Ground-state energy of soft matter in the plane with the dome-shaped repulsion max(0, 1 − (r/2.9)²)²

Identical classical particles lie in the plane at mean density 1, with the pair energy v(r) = max(0, 1 − (r/2.9)²)². They may coincide. Bound e₀, the infimum of the energy per particle e over all periodic configurations, with any cell and any number of particles in it.

Bounds are rounded outwards (lower ones down, upper ones up). Unless stated otherwise, gaps come from the printed bounds, and shares of the gap are rounded so that they add up.

Poisson summation gives, for any smooth and rapidly falling radial h,
e = [ĥ(0) − h(0)]/2 + ½ Σ n (v − h)(r) + ½ Σ m ĥ(k),
where n is the mean number of partners at distance r, m ≥ 0 is the Bragg intensity at |k| > 0 (1 for each reciprocal vector of a lattice), and transforms use exp(−2πik·x). The first term is Cohn and Kumar's bound if h ≤ v and ĥ ≥ 0. Numerically v̂(0) = 8.8069, and v̂ dips to −0.26 at k = 0.42, so h = v isn't allowed. The triangular crystal has its first Bragg shell at 1.075, and putting that at the dip would take (1.075/0.42)² = 6.6 particles per site.

The best trial crystal from a wider scan, and four of its rivals, with each pair on a site costing v(0) = 1. Both v and e use the unrounded r, and e covers all shells, with the tail bounded.
crystal | per site | first three r (n) on other sites | v(r) | e, at most
triangular | 7 | 2.843 (42), 4.924 (42), 5.686 (42) | 0.00151, 0, 0 | 3.0318
triangular | 6 | 2.632 (36), 4.559 (36), 5.264 (36) | 0.0310, 0, 0 | 3.0589
square | 7 | 2.646 (28), 3.742 (28), 5.292 (28) | 0.0281, 0, 0 | 3.394
triangular | 5 | 2.403 (30), 4.162 (30), 4.806 (30) | 0.0983, 0, 0 | 3.475
square | 6 | 2.449 (24), 3.464 (24), 4.899 (24) | 0.0821, 0, 0 | 3.486
Thick alternating slabs of two crystals do better: triangular with 7 per site (volume 0.95 per particle, e ≤ 3.1588) and triangular with 6 per site (volume 1.08 per particle, e ≤ 2.7190). The lever rule gives them 8/13 and 5/13 of the particles, so e₀ ≤ 2.9897.

A certificate of degree 3. With x = 0.15πr² and y = πk²/0.15, the transform takes x, x², x³ times e⁻ˣ to 1 − y, 2 − 4y + y², 6 − 18y + 9y² − y³ times 0.15^(−1) e⁻ʸ. So
h = (0.9997 + 0.1087x + 0.1744x² − 0.07171x³) e⁻ˣ has
ĥ = 0.15^(−1) (1.02694 + 0.48448y − 0.47099y² + 0.07171y³) e⁻ʸ.
Interval arithmetic proves h ≤ v and ĥ ≥ 0. It's nearly tight at r = 0 (v = 1.000, h = 0.9997), r = 2.76 (v = 0.008878, h = 0.008838) and k = 0.43 (ĥ = 0.00061). With ĥ(0) = 6.8463 it gives e₀ ≥ 2.923.

Higher degrees, verified in the same way, with the best of five widths. Gaps are relative to the correlation energy, 1.413, by which the upper bound undercuts the 4.403 of uncorrelated particles. The shells (uncertified) are the first with a weight over 0.001 in the relaxed optimum, the cheapest n, m ≥ 0 that obey Poisson's formula to that degree. No configuration need have them.
degree | x/πr² | r (n) | k (m) | lower bound | gap | seconds (for that width)
3 | 0.15 | 0 (5.49), 2.759 (40.6) | 0.426 (6.27) | 2.9256 | 4.5% | 0.04
7 | 0.15 | 0 (5.56), 2.755 (39.6), 4.921 (61.2) | 0.42 (6.03), 0.749 (9.32) | 2.9690 | 1.5% | 0.06
15 | 0.15 | 0 (5.57), 2.755 (39.4), 4.775 (39.9) | 0.419 (6), 0.727 (6.07) | 2.9739 | 1.1% | 0.1
27 | 0.25 | 0 (5.57), 2.755 (39.4), 4.772 (39.4) | 0.419 (6), 0.726 (6) | 2.9740 | 1.1% | 0.2
Degree 41 gave no better verified bound. So 2.9740 ≤ e₀ ≤ 2.9897.

The gap, from unrounded values, shell by shell in the best trial state (within a slab, m is multiplied by its density):
crystal, per site | shell | n or m | share of gap
triangular, 7 | r = 0 | 6 | under 0.1%
triangular, 7 | r = 2.771 | 42 | 5.4%
triangular, 7 | k = 0.417 | 6.32 | 1.8%
triangular, 7 | k = 0.722 | 6.32 | 0.1%
triangular, 6 | r = 0 | 5 | under 0.1%
triangular, 6 | r = 2.735 | 36 | 4.0%
triangular, 6 | k = 0.422 | 5.56 | 1.3%
triangular, 6 | k = 0.731 | 5.56 | 0.1%
The density difference between the slabs, which is intensity near k = 0, supplies 87.0%. Farther shells supply 0.3%.

The last h also proves e₀ ≥ 3.474ρ − 0.5 at every density ρ. If no two particles are closer than r₀, h ≤ v is only needed beyond it, and degree 41 gives e ≥ 2.9752 for r₀ = 0.05, e ≥ 2.9791 for r₀ = 0.1 and e ≥ 3.0535 for r₀ = 0.2. So no configuration that keeps all particles 0.2 apart can reach e₀.